Energy bounds for the spin-½ Ising–Heisenberg chain with bonds from the substitution A → AAB, B → ABA

An infinite chain has spins Sₙ of length ½ (ħ = 1). A bond of type A adds SᶻₙSᶻₙ₊₁ to H, and one of type B adds 0.75 Sₙ·Sₙ₊₁. The letters are those of the infinite word that A → AAB, B → ABA generates. Bound the ground-state energy per site, e.

Bounds are rounded outwards (lower ones down, upper ones up). Gaps come from the printed bounds.

The word begins AABAABABAAABAABABAAABABA. The letter counts transform by [[2, 2], [1, 1]], with leading eigenvalue 3, so A and B have frequencies 2/3 and 1/3. Counting longer words in the substituted ones gives theirs likewise. Share each term equally among the windows of three spins that hold it. H is the sum of the windows' operators, so e is at least the mean of their lowest levels.

bonds | frequency | operator | lowest level
AA | 1/3 | 0.5 Sᶻ₁Sᶻ₂ + 0.5 Sᶻ₂Sᶻ₃ | −0.25
AB | 1/3 | 0.5 Sᶻ₁Sᶻ₂ + 0.375 S₂·S₃ | −(3 + 2√13)/32 ≈ −0.3191
BA | 1/3 | 0.375 S₁·S₂ + 0.5 Sᶻ₂Sᶻ₃ | −(3 + 2√13)/32 ≈ −0.3191

So e ≥ −0.2961.

On four spins equal shares give −0.2929. Shares may depend on the word, if they still add up along the chain. These optimized and rounded ones do better:

bonds | frequency | operator | lowest level
AAA | 1/9 | Sᶻ₂Sᶻ₃ | −0.25
AAB | 2/9 | Sᶻ₂Sᶻ₃ + 0.35 S₃·S₄ | −(7 + 2√149)/80 ≈ −0.3927
ABA | 1/3 | 0 | 0
BAA | 2/9 | 0.4 S₁·S₂ + Sᶻ₂Sᶻ₃ | −(2 + √41)/20 ≈ −0.4202
BAB | 1/9 | 0.4 S₁·S₂ + Sᶻ₂Sᶻ₃ + 0.35 S₃·S₄ | −(3 + 2√13)/16 ≈ −0.6382

So e ≥ −0.2794.

On five spins equal shares give −0.2863. These optimized and rounded ones do better:

bonds | frequency | operator | lowest level
AAAB | 1/9 | 0.5 Sᶻ₂Sᶻ₃ + 0.55 Sᶻ₃Sᶻ₄ + 0.2 S₄·S₅ | −(14 + √185)/80 ≈ −0.34502
AABA | 2/9 | 0.25 Sᶻ₂Sᶻ₃ + 0.15 S₃·S₄ + 0.2 Sᶻ₄Sᶻ₅ | −(3 + 3√13)/80 ≈ −0.17271
ABAA | 2/9 | 0.2 Sᶻ₁Sᶻ₂ + 0.2 S₂·S₃ + 0.25 Sᶻ₃Sᶻ₄ | −(4 + √145)/80 ≈ −0.20052
ABAB | 1/9 | 0.2 Sᶻ₁Sᶻ₂ + 0.3 S₂·S₃ + 0.3 Sᶻ₃Sᶻ₄ + 0.1 S₄·S₅ | −0.325
BAAA | 1/9 | 0.2 S₁·S₂ + 0.55 Sᶻ₂Sᶻ₃ + 0.5 Sᶻ₃Sᶻ₄ | −(14 + √185)/80 ≈ −0.34502
BAAB | 1/9 | 0.2 S₁·S₂ + 0.55 Sᶻ₂Sᶻ₃ + 0.55 Sᶻ₃Sᶻ₄ + 0.2 S₄·S₅ | −(4 + √185)/40 ≈ −0.44004
BABA | 1/9 | 0.1 S₁·S₂ + 0.3 Sᶻ₂Sᶻ₃ + 0.25 S₃·S₄ + 0.2 Sᶻ₄Sᶻ₅ | −(11 + 2√38)/80 ≈ −0.29161

So e ≥ −0.2771.

From above, cut the chain into blocks in symmetrized ground states, so that cut bonds average to zero. For example, open blocks have ground energies −0.250 for A, −0.563 for B, −0.750 for AAA, −0.888 for AAB, −0.813 for ABA and −1.166 for BAB. Optimized cuts give e ≤ −0.215 for blocks of up to 2 spins, −0.238 for 4, −0.248 for 6, −0.254 for 8, −0.258 for 10, −0.260 for 12 and −0.2629 for 14. With up to six, the main blocks are BAAAB (44% of the spins), ABAAB (22%) and AABA (18%). After 6 substitutions A and B become blocks of 729 and 729 spins that tile the chain with the frequencies of A and B. On them, matrix-product states of bond dimension 16 have energies of at most −198.804 and −198.634, so the mean energy over the mean length gives e ≤ −0.27263.

In the optimized lower bounds below, each window may pass to the next any operator on their common spins, which can beat the shares printed above. A gap is the distance to −0.27263, as a fraction of |e| ≈ 0.27263.

spins | words | equal shares | gap | optimized | gap | time
3 | 3 | −0.2961 | 8.6% | −0.2961 | 8.6% | 0.1 s
4 | 5 | −0.2929 | 7.4% | −0.2793 | 2.4% | 0.3 s
5 | 7 | −0.2863 | 5.0% | −0.2769 | 1.6% | 0.6 s
6 | 9 | −0.284 | 4.2% | −0.27291 | 0.10% | 1 s
7 | 11 | −0.2818 | 3.4% | −0.27291 | 0.10% | 14 s

Hence −0.27291 ≤ e ≤ −0.27263. The lower bound comes from the optimized windows of six spins in this table, by a separate certificate that is not printed.